Counting the bound states of the well e^(−r³)

In the continuum in three dimensions, H = −∇² + V(r) (ħ = 1, mass ½), with V(r) = −100e^(−r³). For E = 0, −30 and −50, limit the number N(ℓ) of levels below E with angular momentum ℓ, and the total Σ(2ℓ + 1)N(ℓ).

Limits and their constants are rounded outwards to the digits shown (lower ones down, upper ones up), before being turned into whole counts. The tables' limits and the percentages come from the printed numbers.

In t = ln r, N(ℓ) counts the levels of −d²/dt² − q below −λ², where λ = ℓ + ½ and q = r²(E − V). At E = 0, q = 100r²e^(−r³), which peaks at r ≈ 0.87. As q ≤ 39.19 ≤ 6.5², only ℓ ≤ 5 can count (Hardy). Each nodal interval needs its own share of ∫q₊^p dt, where q₊ = max(q, 0) (Bargmann for p = 1, otherwise Glaser–Martin–Grosse–Thirring):
∫q₊ dt ≈ 45.137, times 1/2, gives N ≤ 22.57/λ
∫q₊² dt ≈ 1181.3, times 3/16, gives N ≤ 221.5/λ³
∫q₊⁴ dt ≈ 1243900, times 945/8192, gives N ≤ 143500/λ⁷
∫√q₊ dt ≈ 11.251, times 2/π, gives N ≤ 7.17, as V is monotonic (Calogero–Cohn)
Solvable wells in t, with y ∝ r^b, give both limits. Morse's c + A(2y − y²) has ⌈(√A − √(λ² − c))/|b| − ½⌉ levels. Pöschl and Teller's c + Ay/(1 + y)² has ⌈(√(A + b²/4) − 2√(λ² − c))/b − ½⌉ levels. A negative count means none. Interval arithmetic proves:
(a) Aimed at ℓ = 4, y = r/0.87 allows q ≥ −52.34 + 90(2y − y²), so N ≥ ⌈8.986 − √(λ² + 52.34)⌉.
(b) Aimed at ℓ = 0, y = (r/0.87)² allows q ≥ −0.05 + 39(2y − y²), so N ≥ ⌈2.622 − √(λ² + 0.05)/2⌉.
(c) Aimed at ℓ = 4, y = (r/0.84)⁴ allows q ≤ 10.19 + 120y/(1 + y)², so N ≤ ⌈2.284 − √(λ² − 10.19)/2⌉ for λ² > 10.19.
(d) Aimed at ℓ = 0, y = (r/0.77)^(5/2) allows q ≤ 0.09 + 164y/(1 + y)², so N ≤ ⌈4.647 − 4√(λ² − 0.09)/5⌉.
The table has the three integral limits that depend on λ, which are to be rounded down, and the lettered ones, which are to be rounded up. Then come the range that all the limits prove, Calogero and Cohn's included, and the true N from a validated node count.
ℓ | p=1 | p=2 | p=4 | (a) | (b) | (c) | (d) | proved | N
0 | 45.2 | 1780 | 18400000 | 1.73 | 2.34 | none | 4.33 | 3–5 | 3
1 | 15.1 | 65.7 | 8400 | 1.59 | 1.86 | none | 3.48 | 2–4 | 3
2 | 9.03 | 14.2 | 236 | 1.33 | 1.36 | none | 2.67 | 2–3 | 2
3 | 6.45 | 5.17 | 22.4 | 0.94 | 0.86 | 1.57 | 1.86 | 1–2 | 2
4 | 5.02 | 2.44 | 3.85 | 0.46 | 0.36 | 0.70 | 1.06 | 1 | 1
5 | 4.11 | 1.34 | 0.95 | −0.11 | −0.14 | 0.05 | 0.26 | 0 | 0
The total, 45, is bracketed by 3 + 6 + 10 + 7 + 9 = 35 and 5 + 12 + 15 + 14 + 9 = 55. For ℓ ≤ 5, Bargmann alone allows 266, and all the integrals 116. Numerically, as λ rises from ½, N drops at λ ≈ 2.02, 3.73 and 5.44. These have Σλ ≈ 11.19 and Σλ³ ≈ 221.1, which are 50% and 99.8% of their Lieb–Thirring limits, 22.57 and 221.5.

At E = −30, q = 100r²e^(−r³) − 30r², which peaks at r ≈ 0.72 and vanishes at 1.06. As q ≤ 20.14 ≤ 4.5², only ℓ ≤ 3 can count. The integrals are about 20.208, 272.40, 76031 and 7.0517, so N ≤ 10.11/λ, 51.08/λ³, 8771/λ⁷ and 4.49.
(a) Aimed at ℓ = 0, y = (r/0.72)² allows q ≥ −0.06 + 19(2y − y²), so N ≥ ⌈1.679 − √(λ² + 0.06)/2⌉.
(b) Aimed at ℓ = 2, y = (r/0.67)⁴ allows q ≤ 3.46 + 72y/(1 + y)², so N ≤ ⌈1.680 − √(λ² − 3.46)/2⌉ for λ² > 3.46.
(c) Aimed at ℓ = 0, y = (r/0.58)³ allows q ≤ 0.22 + 96y/(1 + y)², so N ≤ ⌈2.805 − 2√(λ² − 0.22)/3⌉.
ℓ | p=1 | p=2 | p=4 | (a) | (b) | (c) | proved | N
0 | 20.3 | 409 | 1130000 | 1.40 | none | 2.69 | 2–3 | 2
1 | 6.74 | 15.2 | 514 | 0.91 | none | 1.86 | 1–2 | 2
2 | 4.05 | 3.27 | 14.4 | 0.42 | 0.85 | 1.17 | 1 | 1
3 | 2.89 | 1.20 | 1.37 | −0.08 | 0.20 | 0.50 | 0–1 | 1
The total, 20, is bracketed by 2 + 3 + 5 = 10 and 3 + 6 + 5 + 7 = 21.

At E = −50, q = 50r²(2e^(−r³) − 1), which peaks at r ≈ 0.62 and vanishes at 0.885. As q ≤ 11.07 ≤ 3.5², only ℓ ≤ 2 can count. The integrals are about 10.728, 78.984, 6634.5 and 5.0920, so N ≤ 5.364/λ, 14.81/λ³, 765.4/λ⁷ and 3.25.
(a) Aimed at ℓ = 0, y = (r/0.62)² allows q ≥ −0.02 + 10(2y − y²), so N ≥ ⌈1.081 − √(λ² + 0.02)/2⌉.
(b) Aimed at ℓ = 2, y = (r/0.59)⁴ allows q ≤ 2.08 + 37.2y/(1 + y)², so N ≤ ⌈1.105 − √(λ² − 2.08)/2⌉ for λ² > 2.08.
(c) Aimed at ℓ = 0, y = (r/0.53)³ allows q ≤ 0.19 + 48y/(1 + y)², so N ≤ ⌈1.863 − 2√(λ² − 0.19)/3⌉.
ℓ | p=1 | p=2 | p=4 | (a) | (b) | (c) | proved | N
0 | 10.8 | 119 | 98000 | 0.82 | none | 1.70 | 1–2 | 1
1 | 3.58 | 4.39 | 44.8 | 0.32 | 0.90 | 0.91 | 1 | 1
2 | 2.15 | 0.95 | 1.26 | −0.18 | 0.09 | 0.23 | 0 | 0
The total, 4, is bracketed by 1 + 3 = 4 and 2 + 3 = 5.